Is there a gap in a four-state chain with the moves 01 ↔ 10 and 23 ↔ 32?

Each site of an infinite chain has the states |0⟩, |1⟩, |2⟩, |3⟩, and H = Σhᵢ, where hᵢ acts on 2 consecutive sites as P₁ + P₂ + 2P₃, with orthogonal projectors on
P₁: 2|01⟩ − |10⟩
P₂: |23⟩ − |32⟩
P₃: the span of |02⟩, |11⟩, |22⟩
Bound Δ, the infimum of the positive spectrum over all finite defects and domain walls between zero-energy states.

All bounds are rounded outwards (lower ones down, upper ones up).

The moves conserve the counts N(1), N(2) and N(3). Up to period 3, the repeating patterns on which no term acts are 0, 3, 03, 12, 13, 003, 033 and 133.

On 3 sites, h₁+h₂ splits the strings on which it acts into connected classes:
001 010 100: [[4,−2,0], [−2,5,−2], [0,−2,1]]/5, eigenvalues 0, 3/5, 7/5
002 (and 11 more with this spectrum): 2
011 101 110: [[14,−2,0], [−2,5,−2], [0,−2,11]]/5, characteristic polynomial 25x³ − 150x² + 271x − 134, eigenvalues 0.805, 2.30, 2.90
012 102: [[4,−2], [−2,11]]/5, characteristic polynomial 5x² − 15x + 8, eigenvalues (15 − √65)/10, (15 + √65)/10
013 103 (and 5 more with this spectrum): [[4,−2], [−2,1]]/5, eigenvalues 0, 1
022 (and 2 more with this spectrum): 4
023 032: [[5,−1], [−1,1]]/2, characteristic polynomial x² − 3x + 1, eigenvalues (3 − √5)/2, (3 + √5)/2
223 232 322: [[5,−1,0], [−1,2,−1], [0,−1,5]]/2, characteristic polynomial (2x − 5)(2x² − 7x + 4), eigenvalues (7 − √17)/4, 5/2, (7 + √17)/4
233 323 332: [[1,−1,0], [−1,2,−1], [0,−1,1]]/2, eigenvalues 0, 1/2, 3/2

Lower bounds. Let εₘ be the least nonzero level of m consecutive terms with open ends. Terms more than 1 apart commute, so their products are ≥ 0, and ‖h‖ ≤ 2. Squaring the block and adding its translates, as Knabe did, then gives Δ ≥ (mεₘ − 2)/(m − 1), which no length below makes positive. A semidefinite program also looks for a γ for which H² − γH splits into positive m-term pieces and positive distant products, so Δ ≥ γ.
m | largest matrix | εₘ ≥ | in the class of | unknowns in the program | γ | seconds
2 | 3 | 0.3819 | 023 | 5 | fails (≈ −0.032) | 0.03
3 | 6 | 0.1593 | 0233 | 45 | none | 0.08
4 | 10 | 0.0865 | 02333 | 288 | none | 0.3
5 | 20 | 0.0542 | 023333 | – | not run | 0.3

Upper bounds. H maps a finite defect in such patterns only to other shapes and positions of it, and any positive level among these is at least Δ (z is the Bloch phase per step, tried at ±1). A search of hundreds of defects for low levels gave these examples:
- …000 23 000… and …000 32 000… form a closed class, which stays in place. On it 2H = [[5,−1], [−1,1]]. Here the lowest level is (3 − √5)/2 ≤ 0.3820.
- …000 1 000… only hops, in steps of 1. On it 5H = 5 − 2z − 2z⁻¹. At z = 1 this is 1/5.
- …333 2 333… only hops, in steps of 1. On it 2H = 2 − z − z⁻¹. Its rank is 0 at z = 1 but 1 at z = −1. So a band rises continuously from zero, as about 0.50 times the squared change in wave number.

Hence Δ = 0, and no block of any length could give a positive bound.